Counting the bound states of a sum of exponentials

(a) A particle in three dimensions has H = −∇² + V with V = −8e^(−2r) − 4e^(−3r) (ħ²/2m = 1). How many levels E₀ < E₁ < … lie below the continuum among s states? Also enclose the highest of them.
(b) As in (a), with V = −8e^(−2r) − 10e^(−3r).

Bounds are rounded outwards (lower ones down, upper ones up). Gaps and percentages come from the rounded numbers as printed.

(a) All levels below are those among s states. On u = rψ, with u(0) = 0, H acts as −u″ + Vu. Put z = 1 − e^(−r) ∈ (0, 1), so that z′ = 1 − z and V = −12 + 28z − 20z² + 4z³. The continuum starts at 0, which is also the min–max value of any level that doesn't exist.

The Hulthén potential V₀ = −3/z has levels eₙ = −(3 + (n + 1)²)²/(2n + 2)² while (n + 1)² < 3, and a continuum from −3. Since
  z(V − V₀ − 3) = 3 − 15z + 28z² − 20z³ + 4z⁴ = (1 − z)[(z − 1/2)²(12 − 4z) + z] ≥ 0
min–max gives E₁ ≥ −3 + 3 = 0. So there is at most one level among s states.

The state u = z e^(−ar) has ⟨zⁿ⁺¹⟩/⟨zⁿ⟩ = (n + 3)/(2a + n + 3), and kinetic energy a(a + 1). So ⟨H⟩ = a(a + 1) − 12 + 84/(2a + 3) − 120/((a + 2)(2a + 3)) + 120/((a + 2)(2a + 3)(2a + 5)), which has a minimum near a = 0.582, and a = 3/5 gives E₀ ≤ 24/25 − 12 + 20 − 1000/91 + 5000/2821 = −1392/5425 < −0.256. That is below 0, so the count among s states is exactly one.

For real W(r), integrating ‖u′ + Wu‖² by parts gives H = A†A + U, with A = d/dr + W and U = V + W′ − W² (it is enough to treat u that vanish near r = 0). As A†A ≥ 0, E₀ ≥ inf U, and a number lies under U if the difference can be written with no negative term. With W = a/z + b, U = −(a² + a)/z² + (a − 2ab)/z − b² − 12 + 28z − 20z² + 4z³, and inf U is largest near a = −1.00 and b = 1.76. For W = 9/5 − 1/z,
  W′ = 1/z² − 1/z and W² = 1/z² − 18/(5z) + 81/25
  U = 13/(5z) − 381/25 + 28z − 20z² + 4z³
  z(U + 16/25) = 13/5 − 73z/5 + 28z² − 20z³ + 4z⁴ = (1 − z)[(z − 1/2)²(8 − 4z) + 4(z − 3/8)² + 3/80] ≥ 0
so E₀ ≥ −16/25 = −0.64.

So −0.640 ≤ E₀ ≤ −0.256, a gap of 143% of its binding energy. Numerically (uncertified) E₀ ≈ −0.2678. On the same scale the lower bound misses it by 139%, and the upper by 4.4%.

(b) Put z = 1 − e^(−r) ∈ (0, 1), so that z′ = 1 − z and V = −18 + 46z − 38z² + 10z³.

The Hulthén potential V₀ = −4/z has levels eₙ = −(4 + (n + 1)²)²/(2n + 2)² while (n + 1)² < 4, and a continuum from −4. Since
  z(V − V₀ − 4) = 4 − 22z + 46z² − 38z³ + 10z⁴ = (1 − z)[(z − 1/2)²(14 − 10z) + 4(z − 3/16)² + 23/64] ≥ 0
min–max gives E₁ ≥ −4 + 4 = 0. So there is at most one level among s states.

Take u = (1 + z)φ with φ = z e^(−7r/6), so that u′/φ = 1/z − 1/6 − 19z/6. Averaging over the normalized φ², ⟨zⁿ⁺¹⟩/⟨zⁿ⟩ = 3(n + 3)/(3n + 16), so ⟨1/z²⟩ = 65/9, ⟨1/z⟩ = 13/6, ⟨z⟩ = 9/16, ⟨z²⟩ = 27/76, ⟨z³⟩ = 405/1672, ⟨z⁴⟩ = 729/4180 and ⟨z⁵⟩ = 2187/16720. Then
  norm = ⟨1 + 2z + z²⟩ = 1 + 9/8 + 27/76 = 377/152
  kinetic = ⟨1/z² − 1/(3z) − 227/36 + 19z/18 + 361z²/36⟩ = 65/9 − 13/18 − 227/36 + 19/32 + 57/16 = 1253/288
  potential = ⟨−18 + 10z + 36z² − 20z³ − 18z⁴ + 10z⁵⟩ = −18 + 45/8 + 243/19 − 2025/418 − 6561/2090 + 2187/1672 = −6543/1045
and E₀ ≤ (1253/288 − 6543/1045)/(377/152) < −0.770. That is below 0, so the count among s states is exactly one.

With W = a/z + b, U = −(a² + a)/z² + (a − 2ab)/z − b² − 18 + 46z − 38z² + 10z³, and inf U is largest near a = −1.00 and b = 2.18. For W = 11/5 − 1/z,
  W′ = 1/z² − 1/z and W² = 1/z² − 22/(5z) + 121/25
  U = 17/(5z) − 571/25 + 46z − 38z² + 10z³
  z(U + 36/25) = 17/5 − 107z/5 + 46z² − 38z³ + 10z⁴ = (1 − z)[(z − 2/5)²(19 − 10z) + (z − 3/5)²] ≥ 0
so E₀ ≥ −36/25 = −1.44.

So −1.440 ≤ E₀ ≤ −0.770, a gap of 86% of its binding energy. Numerically (uncertified) E₀ ≈ −0.7816. On the same scale the lower bound misses it by 84%, and the upper by 1.5%.